Frustrating spins 1/2 on a 10-site fragment of the triangular lattice

All 10 sites have spin s = 1/2. H = Σ J Sᵢ·Sⱼ over 16 bonds:
J = 1 on 1–3, 2–3, 3–5, 3–6, 4–8, 5–8, 6–10, 7–10, 8–9, 9–10
J = x on 1–2, 4–5, 5–6, 5–9, 6–7, 6–9
As x rises from 0, bound the first point x* at which the ground state's total spin changes.

Bounds are rounded outwards (lower ones down, upper ones up), and the intercepts and slopes of the states' lines are rounded up. Percentages come from the printed bounds.

Write H = A + xB. For x ≤ 0, Lieb–Mattis applies to the sublattices {1,2,4,5,6,7,9} and {3,8,10}, of spins 7×1/2 = 7/2 and 3×1/2 = 3/2, so S = 2. Let E be the lowest energy with S = 2, and F that of the other 5 sectors. Certified diagonalization (<0.1 s) gives, at x = 0:
S | multiplets | energy ≥ | slope ⟨B⟩ ≤
0 | 42 | −3.276 | 0.390
1 | 90 | −3.596 | 1.050
2 | 75 | −3.872 | 1.363
3 | 35 | −2.273 | 1.309
4 | 9 | −0.128 | 1.404
5 | 1 | 2.499 | 1.501

Split B into solvable pieces, with S(…) summing spins:
  0.5 S₅·S(4,6,9) ≥ −0.5×(1/2)×(3/2 + 1) = −0.625; likewise S₆·S(5,7,9)
  0.5 S₅·S(4,9) ≥ −0.5×(1/2)×(1 + 1) = −0.5; likewise S₆·S(7,9)
  S₁·S₂ ≥ −(1/2)×(1/2 + 1) = −0.75
Pairs in several pieces get their full J: 2×0.5 = 1 on 4–5, 5–6, 5–9 (and pairs equivalent by symmetry). So B ≥ −2×0.625 − 2×0.5 − 0.75 = −3. By Weyl, F ≥ −3.596 − 3x while E's state at x = 0 gives E ≤ −3.871 + 1.363x, so x* ≥ 0.275/4.363 ≥ 0.0630.

E and F are concave, so they lie above their chords and below their states' lines ⟨A⟩ + x⟨B⟩. The spin holds while one of E's lines is under F's chords, and has changed once one of F's lines is under E's chords. A coarse scan first finds the spin changed at x = 0.5, so start there.
x = 0.5: E ≥ −3.212 with line −3.842 + 1.263x, and F ≥ −3.457 (S = 0) with line −2.66 − 1.592x.
  −3.871 + 1.363x minus F's chord is −0.275 at 0 and 0.2675 at 0.5, so x* ≥ 0.5×0.275/0.5425 ≥ 0.25.
  −2.66 − 1.592x minus E's chord is 1.212 at 0 and −0.244 at 0.5, so x* ≤ 0.5×1.212/1.456 ≤ 0.42.
x = 0.3: E ≥ −3.47 with line −3.863 + 1.315x, and F ≥ −3.406 (S = 1) with line −3.439 + 0.113x.
  [0, 0.3] is safe: at worst, at 0.3, −3.468 < −3.406.
  −3.863 + 1.315x minus F's chord is −0.0625 at 0.3 and 0.2515 at 0.5, so x* ≥ 0.3 + 0.2×0.0625/0.314 ≥ 0.339.
  −3.439 + 0.113x minus E's chord is 0.0649 at 0.3 and −0.1705 at 0.5, so x* ≤ 0.3 + 0.2×0.0649/0.2354 ≤ 0.356.
x = 0.36: E ≥ −3.3909 with line −3.8594 + 1.3015x, and F ≥ −3.4041 (S = 1) with line −3.3812 − 0.0633x.
  −3.8594 + 1.3015x minus F's chord is −0.06295 at 0.3 and 0.01324 at 0.36, so x* ≥ 0.3 + 0.06×0.06295/0.07619 ≥ 0.3495.
  −3.3812 − 0.0633x minus E's chord is 0.06981 at 0.3 and −0.013088 at 0.36, so x* ≤ 0.3 + 0.06×0.06981/0.082898 ≤ 0.3506.

So 0.3495 ≤ x* ≤ 0.3506. The width is 0.31% of the lower end, and Weyl's bound reached 18% of that end. To first order in x, S = 0 would cross at (−3.276 + 3.872)/(1.363 − 0.39) ≈ 0.613. Classical spins start to cant near 0.333. Further diagonalization finds a ground state with S = 1 at x = 0.352; S = 0 at x = 0.5, 1, 1.5, 2, 3, 5 and 10.